Quantum Max Cut on the Heawood graph, with weights

On 14 qubits, hᵢⱼ = (1 − SWAPᵢⱼ)/2 projects on a singlet. Bound the top eigenvalue λ of Σ w hᵢⱼ over the 21 edges:
w = 3 on 1–2, 1–6, 2–3, 3–4, 4–13, 6–7, 7–12, 9–10, 12–13
w = 2 on 5–10, 8–9, 9–14, 10–11
w = 1 on 1–14, 2–11, 3–8, 4–5, 5–6, 7–8, 11–12, 13–14

Bounds are rounded outwards (lower ones down, upper ones up). Percentages come from the printed bounds, and the share of λ that the matching achieves is rounded down.

Any state's score bounds λ from below. A maximum cut, {1,3,5,7,9,11,13} | {2,4,6,8,10,12,14}, takes every edge, and scores 43/2 as a product state. Singlets on the matching 1–6, 2–3, 4–13, 5–10, 7–12, 8–9 leave 1/4 on the other edges, and score 16 + 27/4 = 22.75.

From above, a star of d edges has Σh ≤ (d+1)/2, so the positive parts of 2⟨h⟩ − 1 form a fractional matching. Its dual, yᵢ + yⱼ ≥ w with y = 2 on {1,3,7,9,10,13} and 1 on {2,4,6,12} (0 elsewhere), gives λ ≤ (43 + 16)/2 = 29.5.

Squares of Hermitian operators are nonnegative, and expand by h² = h and {hᵢⱼ, hᵢₖ} = (hᵢⱼ + hᵢₖ − hⱼₖ)/2. Images are under the 16 symmetries generated by (2 6)(3 7)(4 12)(5 11) and (1 2)(3 6)(4 7)(5 8)(9 10)(11 14)(12 13).
  (9 − 5(h₁,₂ + h₁,₆) − 3h₁,₁₄)² = 81 − 45(h₁,₂ + h₁,₆) − 30h₁,₁₄ − 12.5h₂,₆ − 7.5(h₂,₁₄ + h₆,₁₄), weight 9, 8 images
  (5 − 3(h₅,₁₀ + h₁₀,₁₁) − 2h₉,₁₀)² = 25 − 13.5(h₅,₁₀ + h₁₀,₁₁) − 10h₉,₁₀ − 3(h₅,₉ + h₉,₁₁) − 4.5h₅,₁₁, weight 40, 2 images
The weighted sum is ≥ 0, with constant 8×9×81 + 2×40×25 = 7832. Dropping non-edges, each coefficient of −h should reach 270w:
  8 edges like 1–2: 2×9×45 = 810
  8 edges like 1–14: 9×30 = 270
  5–10, 8–9, 9–14, 10–11: 40×13.5 = 540
  9–10: 2×40×10 = 800, short by 10
Since h ≤ 1, λ ≤ (7832 + 10)/270 < 29.0445.

Diagonalization certifies 27.6434 ≤ λ ≤ 27.6435. Measured from the lower end, the stars are 6.7% off and these squares 5.1%. At level k of a hierarchy, a semidefinite program finds the best sum of squares of degree-k polynomials in Paulis or swaps:
  Pauli level 1 (14 moments): λ ≤ 43.0001, 56% off
  swap level 1 (257 moments, 0.1 s): λ ≤ 28.0737, 1.6% off
  Pauli level 2 (257 moments, 0.2 s): λ ≤ 27.8008, 0.57% off
  swap level 1 plus products of two edges (997 moments, 2 s): λ ≤ 27.6488, 0.020% off

Uncertified ⟨h⟩ at swap level 1 (in brackets, the top eigenstate), for one edge of each symmetry class: 0.69 (0.68) on 1–2, 0.54 (0.52) on 1–14, 0.68 (0.67) on 5–10, 0.61 (0.62) on 9–10.

Total spin 7 scores 0. For each lower total spin S, the top eigenvalue, and its bound from swap level 1 with ⟨hS²⟩ = S(S+1)⟨h⟩ imposed:
  S = 6, irrep [13,1], dimension 14 − 1 = 13: x/2 ≈ 6.646, where x² − 16x + 36 = 0; bound 6.750
  S = 5, irrep [12,2], dimension 91 − 14 = 77: 12.703; bound 13.336
  S = 4, irrep [11,3], dimension 364 − 91 = 273: 18.184; bound 19.124
  S = 3, irrep [10,4], dimension 1001 − 364 = 637: 22.715; bound 23.451
  S = 2, irrep [9,5], dimension 2002 − 1001 = 1001: 25.335; bound 26.160
  S = 1, irrep [8,6], dimension 3003 − 2002 = 1001: 26.969; bound 27.554
  S = 0, irrep [7,7], dimension 3432 − 3003 = 429: 27.643; bound 28.074
Only S = 0 has a bound reaching λ.

By the printed squares alone, the matching achieves 22.75/29.0445 ≥ 78.3% of λ.